Band bottom of a hexagonal array of dots and antidots with space group P6̄

A particle in the infinite continuum has H = −∇²/(4π²) + V. The cell is spanned by two unit vectors 120° apart and a perpendicular one of length 0.8. With centres in fractional coordinates, V = −1.5 in balls of radius 0.19 centred at (1/2, 0.45, 1/2), (0.55, 0.05, 1/2) and (0.95, 1/2, 1/2); V = 1.5 in balls of radius 0.14 centred at (0, 1/3, 0), (1/3, 0, 0) and (2/3, 2/3, 0); and V = 0 elsewhere. Bound its least energy E₀.

Bounds are rounded outwards (lower ones down, upper ones up), and each term in a sum's upper bound is rounded up. Percentage widths come from the printed numbers.

The balls fill f = 3×(4π/3)×0.19³/(0.8×√3/2) ≈ 0.12441 and 3×(4π/3)×0.14³/(0.8×√3/2) ≈ 0.04977 of the cell. So ⟨V⟩ ≈ −0.11196, its variance is σ² ≈ 0.3794, and −1.5 ≤ E₀ ≤ −0.111. Wave vectors are listed in the reciprocal basis, so exp(2πi G·r) is periodic for integers G = (h, j, l), and |G|² = (4/3)[h² + hj + j² + 1.171875l²]. The ground state is periodic, and every wave but the constant has kinetic energy t = |G|² ≥ 4/3. Temple's bound fails, since 4/3 − 1.5 doesn't exceed ⟨V⟩. Capping all those t at 4/3 lowers H to 4/3 + V minus 4/3 times the projector on the constant. So E is a lower bound if 4/3 + V − E is positive, with harmonic mean at least 4/3. At E = −0.578 that mean is 1/(0.12441/(4/3 − 0.922) + 0.04977/(4/3 + 2.078) + 0.82582/(4/3 + 0.578)) ≈ 1.3349.

The Fourier coefficients are V(G) = Σ V f F S, where F = 3(sin x − x cos x)/x³ at x = 2π|G| × radius, and S is the mean of exp(−2πi G·r) over the centres. Let w sum |V(G)|² over a set of equivalent G, so that by Parseval the w total σ². Off the constant, H ≥ t − 1.5, so by the Schur complement any E below −1/6 with Σ w/(t − 1.5 − E) ≤ ⟨V⟩ − E is a lower bound. Try E = −0.438, with F and w calculated from unrounded values:

G | count | t | x | F | S | w | w/(t − 1.062) ≤
(1, 0, 0) | 6 | 4/3 | 1.38, 1.02 | 0.822, 0.901 | −0.333 + 0.206i, 0 | 0.02170 | 0.0800
(0, 0, 1) | 2 | 1.5625 | 1.49, 1.10 | 0.794, 0.884 | −1, 1 | 0.09180 | 0.1835
(1, 0, 1) | 12 | 139/48 | 2.03, 1.50 | 0.644, 0.793 | 0.333 − 0.206i, 0 | 0.02659 | 0.0145
(1, 1, 0) | 6 | 4 | 2.39, 1.76 | 0.535, 0.723 | −0.270 + 0.196i, −0.5 − 0.866i | 0.02635 | 0.0090
(2, 0, 0) | 6 | 16/3 | 2.76, 2.03 | 0.420, 0.644 | 0.873, 0 | 0.02801 | 0.0066
(1, 1, 1) | 12 | 5.5625 | 2.82, 2.07 | 0.402, 0.631 | 0.270 − 0.196i, −0.5 − 0.866i | 0.03114 | 0.0070
(0, 0, 2) | 2 | 6.25 | 2.98, 2.20 | 0.350, 0.593 | 1, 1 | 0.000892 | 0.0002
(2, 0, 1) | 12 | 331/48 | 3.13, 2.31 | 0.306, 0.559 | −0.873, 0 | 0.02978 | 0.0052

The remaining 0.123, or 32% of σ², has t ≥ 91/12 and adds at most 0.0189. The total, 0.3249, is under ⟨V⟩ − E ≥ 0.3260, so E₀ ≥ −0.438, which beats −0.578.

Now keep all waves below t = Λ, and write [g] for a function's matrix in them. Schur's bound subtracts ([V²] − [V]²)/(Λ − 1.5 − E) from [V]. Capping the kinetic energy at Λ replaces [V] by [1/(Λ + V − E)]⁻¹ − Λ + E, since a positive g is at least [1/g]⁻¹. Either way, E is a lower bound if t plus that matrix has no eigenvalue below E.

waves | Λ | Ritz (upper) | Schur | capped | width/(⟨V⟩ − E₀) | time
1 | 4/3 | −0.11 | −0.76 | −0.58 | 352% | 4 ms
21 | 4 | −0.209 | −0.325 | −0.298 | 67% | 5 ms
47 | 6.90 | −0.229 | −0.271 | −0.264 | 26% | 9 ms
149 | 14.1 | −0.2435 | −0.2528 | −0.2523 | 6.6% | 54 ms
393 | 26.9 | −0.2446 | −0.2485 | −0.2483 | 2.8% | 0.6 s
977 | 148/3 | −0.2454 | −0.2470 | −0.2470 | 1.2% | 9.7 s

So −0.2470 ≤ E₀ ≤ −0.2454. The table's percentages take ⟨V⟩ − E₀ as 0.13344. From 149 waves on, the width falls about as Λ^−1.4. The Ritz state has kinetic energy 0.16, and 29% and 1.9% of its weight in the two sets of balls, which fill 12% and 5.0%.

Second-order perturbation theory has Σw/t ≈ 0.0163 + 0.0588 + 0.0092 + 0.0066 + 0.0053 + 0.0056 + 0.0001 + 0.0043, plus at most 0.0163. Its energy, in [−0.235, −0.218], is provably too high.

At other strengths:

V scaled by | ⟨V⟩ | capped, one wave | E₀ from 393 waves
−1 | 0.112 | −0.383 | [0.0135, 0.0160]
0.25 | −0.028 | −0.048 | [−0.0354, −0.0352]
1 | −0.112 | −0.578 | [−0.2483, −0.2446]
4 | −0.448 | −4.870 | [−2.808, −2.734]